Two strictly correlated electrons in a super-Gaussian dot with a Gaussian core

In the continuous plane, two electrons have a density ρ that is the sum of a part ∝ exp(−r²), holding 0.25, and a part ∝ exp(−r³/27), holding 1.75. Pairs at distance d repel with w = 1/d. V is the least mean repulsion of any plan, a joint distribution of the two positions with density ρ.

Bounds on the repulsion are rounded outwards (lower ones down, upper ones up). Gaps come from the printed numbers.

The distance is at most r₁ + r₂, with equality on opposite sides of the centre. Its mean is therefore at most ∫rρ ≈ 0.25·0.88623 + 1.75·2.2155 ≈ 4.0987, and as w is falling and convex, V ≥ w(∫rρ) ≥ 0.243. Placing the second electron at −r₁ gives V ≤ ∫ρ/(4r) ≤ 0.400. Convexity also makes it best to match small radii with large ones, since swapping partners brings two distances closer together whenever one pair has both larger radii. With N(r) the mean number within r, the optimal plan has N(r₁) = t and N(r₂) = 2 − t, for t uniform in (0, 1). The two radii meet at r = 1.98.

To bound its energy, cut t into K equal slices. Since w is convex, a pair's mean repulsion in a slice is at least w at its mean distance (Jensen), and at most the chord of w there, drawn across all distances that the positions' ranges allow (w at the least, if they are unbounded). For K = 5, with the chords from unrounded radii:
t | inner radius | outer radius | mean distance | repulsion ≥ | ≤
0 to 0.2 | 0 to 0.696 | 3.49 to ∞ | 0.4531 + 4.009 | 0.2241 | 0.2865
0.2 to 0.4 | 0.696 to 1.05 | 2.99 to 3.49 | 0.8778 + 3.221 | 0.2439 | 0.2467
0.4 to 0.6 | 1.05 to 1.37 | 2.61 to 2.99 | 1.2102 + 2.7931 | 0.2497 | 0.2517
0.6 to 0.8 | 1.37 to 1.68 | 2.29 to 2.61 | 1.5228 + 2.4466 | 0.2519 | 0.2536
0.8 to 1 | 1.68 to 1.98 | 1.98 to 2.29 | 1.83 + 2.13 | 0.2525 | 0.2541

Averaging over the slices, with the last upper bound standing for V in gap/V:
K | V ≥ | V ≤ | gap/V | time
1 | 0.243 | 0.506 | 107% | <0.01 s
2 | 0.244 | 0.311 | 27% | <0.01 s
5 | 0.24442 | 0.25852 | 5.8% | 0.01 s
20 | 0.24460 | 0.24627 | 0.68% | 0.03 s
100 | 0.244632 | 0.244805 | 0.071% | 0.1 s
500 | 0.2446368 | 0.2446581 | 0.0087% | 0.7 s

The dual certificate is the Kantorovich potential u, with u′(r) = w′(r + f), where f is the partner's radius, and u(∞) = 0. Then u(r₁) + u(r₂) − w(d) is greatest on the plan, where it equals 0.477, so V = ∫ρu − 0.477. Uncertified values:
r | N(r) | f | w(r + f) | u(r) | u(f)
0.15 | 0.010 | 4.87 | 0.199 | 0.472 | 0.204
0.33 | 0.049 | 4.24 | 0.219 | 0.464 | 0.232
0.59 | 0.148 | 3.68 | 0.234 | 0.450 | 0.261
0.88 | 0.300 | 3.21 | 0.244 | 0.434 | 0.287
1.1 | 0.431 | 2.92 | 0.249 | 0.420 | 0.305
1.4 | 0.620 | 2.58 | 0.251 | 0.402 | 0.327
1.6 | 0.750 | 2.365 | 0.252 | 0.389 | 0.340
1.8 | 0.882 | 2.16 | 0.253 | 0.376 | 0.353
2.1 | 1.079 | 1.86 | 0.253 | 0.357 | 0.372
2.4 | 1.272 | 1.57 | 0.252 | 0.338 | 0.391
3 | 1.607 | 1.04 | 0.248 | 0.300 | 0.424
3.7 | 1.858 | 0.577 | 0.234 | 0.259 | 0.451